The magnetic field that flips a spin in a two-electron centre of charge 12 with g = 4

In atomic units and in the continuum, two electrons with g-factor 4 have H = Σ ((pᵢ + B × rᵢ/2)²/2 − 12/rᵢ + 2B·sᵢ) + 1/r₁₂. Bound B*, the infimum of the field strengths at which the lowest triplet is below the lowest singlet.

Final and intermediate bounds are rounded outwards (lower ones down, upper ones up), with their coefficients rounded in the safe direction. Gaps come from the printed bounds.

1. Triplets from below. Drop the repulsion, so that a triplet fills two different orbitals. With m the angular momentum along B and ρ the distance from that axis, the field adds mB/2 + B²ρ²/8, so levels with m = 0 can only rise. For m ≠ 0, (m² − 1)/ρ² + B²ρ²/4 ≥ B√(m² − 1) ≥ B(|m| − 1) gives (m/ρ + Bρ/2)² ≥ 1/ρ² − B, so those lie at most B/2 below the field-free 2p level. The two lowest orbitals are at least −72 and −18 − B/2, and with their spins a triplet has at least −90 − 5B/2.

2. A singlet. Two electrons in e^(−11.7r) repel by 5·11.7/8 and have ⟨ρ²⟩ = 2/11.7², so their energy is 11.7² − (24 − 5/8)·11.7 + B²/(2·11.7²) ≤ −136.5 + 0.00366B². Since −136.5 + 0.00366·18.1² ≤ −90 − (5/2)·18.1, no triplet is lower up to B = 18.1.

3. Singlets from below. By the diamagnetic inequality, no singlet lies below the field-free ground state. There the repulsion is at least 1/⟨r₁₂⟩ = 192/35 times the projector on the bare 1s² (Bazley), and the next bare level is 54 higher. That gives −144 + min(192/35, 54) ≥ −138.6.

4. A triplet at B = 26. e^(−12r) has 12²/2 − 12·12 + 26²/(4·12²) ≤ −70.82, and (x − iy)e^(−8r), with ⟨ρ²⟩ = 6/8², has 8²/2 − 12·8/2 − 26/2 + 3·26²/(4·8²) ≤ −21.07. They are orthogonal and exchange only lowers their determinant, so by Newton's theorem they repel by at most the second's ⟨1/r⟩ = 8/2. With both spins down the total is at most −70.82 − 21.07 + 4 − 52 = −139.89 < −138.6, below every singlet.

Result: 18.1 ≤ B* ≤ 26. The gap is 30.4% of the upper bound, 26.

Second case. Two electrons with g-factor 6 have H = Σ ((pᵢ + B × rᵢ/2)²/2 − 12/rᵢ + 3B·sᵢ) + 1/r₁₂.

1. Triplets from below. The two lowest orbitals are at least −72 and −18 − B/2, and with their spins a triplet has at least −90 − 7B/2.

2. A singlet. Two electrons in e^(−11.7r) repel by 5·11.7/8 and have ⟨ρ²⟩ = 2/11.7², so their energy is 11.7² − (24 − 5/8)·11.7 + B²/(2·11.7²) ≤ −136.5 + 0.00366B². Since −136.5 + 0.00366·13.1² ≤ −90 − (7/2)·13.1, no triplet is lower up to B = 13.1.

3. Singlets from below. As in the last case.

4. A triplet at B = 17. e^(−12r) has 12²/2 − 12·12 + 17²/(4·12²) ≤ −71.49, and (x − iy)e^(−7r), with ⟨ρ²⟩ = 6/7², has 7²/2 − 12·7/2 − 17/2 + 3·17²/(4·7²) ≤ −21.57. They are orthogonal and exchange only lowers their determinant, so by Newton's theorem they repel by at most the second's ⟨1/r⟩ = 7/2. With both spins down the total is at most −71.49 − 21.57 + 3.5 − 51 = −140.56 < −138.6, below every singlet.

Result: 13.1 ≤ B* ≤ 17. The gap is 22.9% of the upper bound, 17.

Third case. Two electrons with g-factor 10 have H = Σ ((pᵢ + B × rᵢ/2)²/2 − 12/rᵢ + 5B·sᵢ) + 1/r₁₂.

1. Triplets from below. The two lowest orbitals are at least −72 and −18 − B/2, and with their spins a triplet has at least −90 − 11B/2.

2. A singlet. Two electrons in e^(−11.7r) repel by 5·11.7/8 and have ⟨ρ²⟩ = 2/11.7², so their energy is 11.7² − (24 − 5/8)·11.7 + B²/(2·11.7²) ≤ −136.5 + 0.00366B². Since −136.5 + 0.00366·8.40² ≤ −90 − (11/2)·8.40, no triplet is lower up to B = 8.40.

3. Singlets from below. As in the last case.

4. A triplet at B = 9.9. e^(−12r) has 12²/2 − 12·12 + 9.9²/(4·12²) ≤ −71.82, and (x − iy)e^(−6r), with ⟨ρ²⟩ = 6/6², has 6²/2 − 12·6/2 − 9.9/2 + 3·9.9²/(4·6²) ≤ −20.90. They are orthogonal and exchange only lowers their determinant, so by Newton's theorem they repel by at most the second's ⟨1/r⟩ = 6/2. With both spins down the total is at most −71.82 − 20.90 + 3 − 49.5 = −139.22 < −138.6, below every singlet.

Result: 8.40 ≤ B* ≤ 9.9. The gap is 15.2% of the upper bound, 9.9.